Cutting planes from counting electrons and coupling spins: 7 electrons in 6 orbitals of the radical cation of molecular silicon dioxide with its Si–O3 bond stretched to 2.75 Å

O₂Si⁺, the radical cation of molecular silicon dioxide (SMILES O=[Si]=O, with its heavy atoms numbered from the left), with its Si–O3 bond stretched from 1.51 to 2.75 Å. Bond lengths in Å: O1–Si 1.51. We keep 7 electrons in 6 atom-centred combinations of ROHF/6-31G* orbitals of the doublet, and freeze the other 22. They are 1 = sp(Si→O3), 2 = p(O3→Si), 3 = s(O3), 4 = py(O1), 5 = py(Si), 6 = py(O3).

H = Σ h_pq E_pq + ½ Σ (pq|rs)(E_pq E_rs − δ_qr E_ps), where E_pq = a_p†a_q + b_p†b_q, and a and b annihilate up and down electrons. Our bounds are for this finite model, defined by these rounded integrals, with h_pq = h_qp, (pq|rs) = (qp|rs) = (rs|pq) and all others zero. All energies are in millihartree.
h11 = −2369, h22 = −3427, h33 = −4094, h44 = −2173, h55 = −1939, h66 = −3477, h12 = −27, h13 = −53, h23 = −124, h45 = −84, h46 = −6, h56 = 4
(11|11) = 473, (11|22) = 251, (11|33) = 236, (11|44) = 248, (11|55) = 370, (11|66) = 236, (22|22) = 736, (22|33) = 739, (22|44) = 162, (22|55) = 193, (22|66) = 713, (33|33) = 811, (33|44) = 125, (33|55) = 179, (33|66) = 802, (44|44) = 788, (44|55) = 295, (44|66) = 125, (55|55) = 388, (55|66) = 180, (66|66) = 859
(12|12) = 4, (13|13) = 1, (14|14) = 2, (15|15) = 63, (16|16) = 1, (23|23) = 147, (24|24) = 2, (26|26) = 40, (36|36) = 163, (45|45) = 7
(11|12) = 9, (11|13) = −6, (11|23) = 34, (11|45) = −7, (11|46) = −1, (11|56) = 1, (22|12) = −12, (22|13) = 6, (22|23) = 19, (22|45) = −5, (22|46) = 3, (22|56) = −5, (33|12) = −14, (33|13) = 6, (33|23) = −13, (33|45) = −5, (33|46) = 4, (33|56) = −7, (44|12) = −16, (44|13) = −5, (44|23) = 12, (44|45) = −8, (44|46) = −1, (44|56) = −1, (55|12) = 2, (55|13) = −7, (55|23) = 20, (55|45) = 5, (55|46) = −1, (66|12) = −13, (66|13) = 5, (66|23) = 6, (66|45) = −5, (66|46) = 5, (66|56) = −7
(12|13) = 1, (12|23) = 7, (12|56) = 1, (13|23) = −6, (14|15) = −8, (14|24) = −1, (14|36) = −1, (15|16) = 1, (15|24) = 2, (15|25) = 2, (15|26) = 2, (15|35) = −3, (15|36) = 7, (16|26) = −1, (16|36) = 1, (23|45) = −1, (23|56) = 1, (25|36) = 1, (26|36) = 8, (34|36) = 1, (35|36) = −2

How far can a lower bound on the energy E of the lowest doublet be raised by linear inequalities that can be derived by hand, with no new matrix conditions? The variational 2-RDM (two-electron reduced density matrix) lower bound, or bootstrap, is a semidefinite program. Its unknowns are the one- and two-body moments (expectation values), and it minimizes ⟨H⟩ under conditions that the true state meets. The moments that it finds, the minimizer, need not be those of any state. They can be taken real, and averaged over spin rotations and the changes of orbitals' signs that leave H unchanged. For an open shell, averaging over rotations makes the program smaller but the bound weaker. We start with the sum rules ⟨N⟩ = 7, ⟨E_pq N⟩ = 7⟨E_pq⟩ and ⟨S²⟩ = ¾, and with ⟨O†O⟩ ≥ 0 for every O that removes two electrons (the P condition), adds two (Q) or moves one (G). At each step we try several further conditions, and keep the cheapest that gains at least half as much as the best.

For orbital 1, say, α1 = a1†a1, β1 = b1†b1, α1′ = 1 − α1, n1 = E11, q1 = n1 − 1, S1 is its spin, and z1 and s1 project on zero and single occupation. A configuration lists the number of electrons in each orbital. The upper bound comes from a trial state, here the lowest doublet eigenvector, at −14468.238. Its main configurations, with their weights rounded down, are 112201 42.6%, 112111 37.8%, 202201 9.1%, 202111 5.3%, 022201 1.7%, 022111 1.4%. Numbers are computed in floating point unless they are called proved. Proved bounds are rounded outwards. Unproved energies and gains can be off by 1 in their last digit, as we round them so that they add up. Working uses the printed numbers, an expectation value given without working uses the unrounded moments, and a 0 may be a small number rounded.

Step 1. P, Q and G give −14482.505, which leaves a gap of 14.267. We show a few of the moments, rounded, in units of 10⁻⁴. We mostly pick ones that differ a lot from the trial state's, or that a test below depends on.
moment | meaning | trial state | minimizer
q1 | excess electrons in sp(Si→O3) | 1145 | 1657
s4 | py(O1) singly occupied | 4490 | 4849
q1q2 | excess electrons in sp(Si→O3) times excess electrons in p(O3→Si) | −1763 | −1941
q1q5 | excess electrons in sp(Si→O3) times excess electrons in py(Si) | −747 | −1295
S1·S4 | spin correlation of sp(Si→O3) and py(O1) | −500 | −767
S2·S6 | spin correlation of p(O3→Si) and py(O3) | 1547 | 1676
E51² | a pair from sp(Si→O3) to py(Si) | −141 | −647
Against the trial state, the minimizer changes the terms of H that move no electrons by −11.95. Among the others, it saves most on moving a pair from sp(Si→O3) to py(Si) (−3.19), then a pair from s(O3) to p(O3→Si) (−2.28), then an electron from py(Si) to py(O3) (−1.28).

To find the numbered tests, we scan thousands of simple inequalities at the minimizer, and pick a few that it breaks, favouring short ones with a large estimated gain. For contrast, we sometimes add one that it meets.

(1) While sp(Si→O3) holds one electron, the other orbitals have spin 0 or 1, to make ½ in all. Then S1·S = ½(S² + S1² − (S − S1)²) is ¾ or −¼. So S1·S ≥ −¼ s1.
⟨S1·S⟩ = ⟨¾ s1 + S1·S2 + S1·S3 + S1·S4 + S1·S5 + S1·S6⟩ = ¾(7861) + (−5656) + (−18) + (−767) + 631 + (−1981) ≈ −1895
⟨¼ s1 + S1·S⟩ = ¼(7861) + (−1895) ≈ 70, so it holds. The trial state gives 511.

(2) X = β1 + α4 + β4 + α5 + β5 − 2 takes integer values, so X(X − 1) ≥ 0.
⟨½X(X − 1)⟩ = ⟨3 − 2 β1 − 2 α4 − 2 β4 − 2 α5 − 2 β5 + β1α4 + β1β4 + β1α5 + β1β5 + α4β4 + α4α5 + β4α5 + α4β5 + β4β5 + α5β5⟩ = 30000 − 2(5829) − 2(7486) − 2(7486) − 2(2477) − 2(2477) + 4662 + 4151 + 1119 + 1539 + 5062 + 38 + 2326 + 2326 + 38 + 203 = −46, which is impossible. The trial state gives 8.8. Mixing in 46/54.8 ≈ 84% of the trial state would repair it, so alone it can close at most that much of the gap.

(3) X = q1 + q2, the electrons in sp(Si→O3) and p(O3→Si) less 2, takes integer values, so X² ≥ X.
⟨X⟩ = ⟨q1 + q2⟩ = 1657 + (−1362) = 295
⟨X²⟩ = ⟨2 − s1 − s2 + 2 q1q2⟩ = 20000 − 7861 − 8056 + 2(−1941) = 201
⟨½X(X − 1)⟩ = ½(201) − ½(295) = −47, which is impossible. The trial state gives 34. So alone it can close at most 47/81 ≈ 58% of the gap.

(4) W = 3 S1·S2 − 5 S2·S6 vanishes unless p(O3→Si) has an unpaired electron. If only orbital 1 has one too, W ≥ −9/4, and if only 6 has, W ≥ −5/4. If both have, W is −½ in the quartet and −3 or 4 in the doublets. So W ≥ −3 s2.
⟨3 s2 + 3 S1·S2 − 5 S2·S6⟩ = 3(8056) + 3(−5656) − 5(1676) = −1180, which is impossible. The trial state gives 411. So alone it can close at most 1180/1591 ≈ 74% of the gap.

A triangle inequality says that the probabilities of an occupation pattern on three spin orbitals and of its opposite have a nonnegative sum.
A condition's cost is its number of Lagrange multipliers: one for an equation or inequality, and r(r + 1)/2 for each spin block with r rows, which makes 2034 for P, Q and G. Its gain is the rise in the bound when we add it and solve again.
condition | cost | gain
(2) alone | 1 | 1.166
(3) alone | 1 | 0.088
(4) alone | 1 | 0.963
(2), (3) and (4) | 3 | 2.043
(1) for every choice of orbitals | 6 | 0.000
(3) for every choice of orbitals | 15 | 0.094
(2) for every choice of orbitals | 60 | 1.166
(4) for every choice of orbitals | 120 | 0.977
all triangle inequalities | 440 | 0.842
We keep (2) alone, and the gap falls to 13.101.

Step 2.
moment | meaning | trial state | minimizer
q6 | excess electrons in py(O3) | −5 | −136
S1·S2 | spin correlation of sp(Si→O3) and p(O3→Si) | −5446 | −5727
S1·S4 | spin correlation of sp(Si→O3) and py(O1) | −500 | −738
S1·S5 | spin correlation of sp(Si→O3) and py(Si) | 422 | 626
E51² | a pair from sp(Si→O3) to py(Si) | −141 | −609

(5) X = α6 + β6 − β3′ takes integer values, so X(X − 1) ≥ 0.
⟨½X(X − 1)⟩ = ⟨β3′ − β3′α6 − β3′β6 + α6β6⟩ = 54 − 42 − 35 + 5 = −18, which is impossible. The trial state gives 1.6.

(6) W = S1·S2 − S2·S6 vanishes unless p(O3→Si) has an unpaired electron. If only orbital 1 has one too, W ≥ −¾, and if only 6 has, W ≥ −¼. If both have, W is 0 in the quartet and ±½√3 in the doublets. So, rounding down, W ≥ −⅞ s2.
⟨⅞ s2 + S1·S2 − S2·S6⟩ = ⅞(8149) + (−5727) − 1668 ≈ −265, which is impossible. The trial state gives 148. So alone it can close at most 265/413 ≈ 64% of the gap.

condition | cost | gain
(5) alone | 1 | 0.104
(6) alone | 1 | 0.762
(4) alone | 1 | 0.877
(5) for every choice of orbitals | 30 | 0.110
(6) for every choice of orbitals | 120 | 0.969
(4) for every choice of orbitals | 120 | 0.880
all triangle inequalities | 440 | 0.360
We keep (4) alone, and the gap falls to 12.224.

Step 3.
moment | meaning | trial state | minimizer
z3 | s(O3) empty | 17 | 38
q1q5 | excess electrons in sp(Si→O3) times excess electrons in py(Si) | −747 | −1261
S1·S6 | spin correlation of sp(Si→O3) and py(O3) | −2127 | −1507
S4·S5 | spin correlation of py(O1) and py(Si) | −3287 | −3435
E51² | a pair from sp(Si→O3) to py(Si) | −141 | −644

(7) Let T = S3 + S4 + S5, the spin of s(O3), py(O1) and py(Si), and X = s4 − s3 − s5. If just 4 is singly occupied, X = 1 and a spin is left over, so T² ≥ ¾. Otherwise X ≤ 0. So T² ≥ ¾X.
⟨T² − ¾X⟩ = ⟨(3/2) s3 + (3/2) s5 + 2 S3·S4 + 2 S3·S5 + 2 S4·S5⟩ = (3/2)(31) + (3/2)(4572) + 2(−1) + 2(−2) + 2(−3435) = 28.5, so it holds. The trial state gives 221.

(8) X = α1 + α4 + α5 − 1 takes integer values, so X(X − 1) ≥ 0.
⟨½X(X − 1)⟩ = ⟨1 − α1 − α4 − α5 + α1α4 + α1α5 + α4α5⟩ = 10000 − 5803 − 7502 − 2505 + 4145 + 1546 + 75 = −44, which is impossible. The trial state gives 1.6.

(9) W = 5 S4·S5 − 3 S1·S5 vanishes unless py(Si) has an unpaired electron. If only orbital 4 has one too, W ≥ −15/4, and if only 1 has, W ≥ −¾. If both have, W is ½ in the quartet and −4 or 3 in the doublets. So W ≥ −4 s5.
⟨4 s5 + 5 S4·S5 − 3 S1·S5⟩ = 4(4572) + 5(−3435) − 3(624) = −759, which is impossible. The trial state gives 266. So alone it can close at most 759/1025 ≈ 74% of the gap.

(10) The spin of py(O3) can couple to s(O3) only while that holds one electron, and S3·S6 is −¾ in a singlet and ¼ in a triplet. So S3·S6 ≤ ¼ s3.
⟨¼ s3 − S3·S6⟩ = ¼(31) − 12 = −4.25, which is impossible. The trial state gives 5.8. So alone it can close at most 4.25/10.05 ≈ 42% of the gap.

condition | cost | gain
(8) alone | 1 | 0.179
(9) alone | 1 | 0.932
(10) alone | 1 | 0.033
(6) alone | 1 | 0.034
(8), (9) and (10) | 3 | 0.964
(8) for every choice of orbitals | 20 | 0.204
(10) for every choice of orbitals | 30 | 0.033
(7) for every choice of orbitals | 60 | 0.000
(9) for every choice of orbitals | 120 | 1.108
(6) for every choice of orbitals | 120 | 0.165
all triangle inequalities | 440 | 0.462
The last addition has cut the gain of (6) from 0.762 to 0.034. We keep (9) alone, and the gap falls to 11.292.

One more scan finds no promising inequality that differs much from the earlier tests, so we stop.

Erdahl's T1 condition is ⟨O†O + OO†⟩ ≥ 0 for any sum O of products of three annihilators. The three-body terms cancel. T2 is like T1, but for products of a creator followed by two annihilators. T2′ extends T2 by letting each of its two squares add its own single annihilators, on any of the same orbitals, to O.
These three additions cost 3, and close 21% of the gap. Leaving out each addition in turn would lose 0.908, 0.870 and 0.932. For comparison, P, Q and G would leave 2.888 with all of T1 at a cost of 2695, or 0.776 with all of T2′ at a cost of 30201. On top of all of T2′, our inequalities would add next to nothing.

For the member of the multiplet with Sz = S, which S₊ annihilates, instead of the average over rotations, P, Q and G alone would cost 5772 and leave an energy gap of 7.849.

For the conditions that we kept, the Lagrange multipliers write H as a constant plus terms with nonnegative expectation values (a sum-of-squares certificate, too long to print). Rounding them and the trial state, checking in exact arithmetic and rounding the result outwards proves −14479.530 ≤ E ≤ −14468.237.
Evaluating the certificate in the trial state shows where the remaining gap is, rounded so as to add up: 0.985 in P, 1.645 in Q, 7.346 in G, 0.296 in (2), 0.472 in (4) and 0.548 in (9).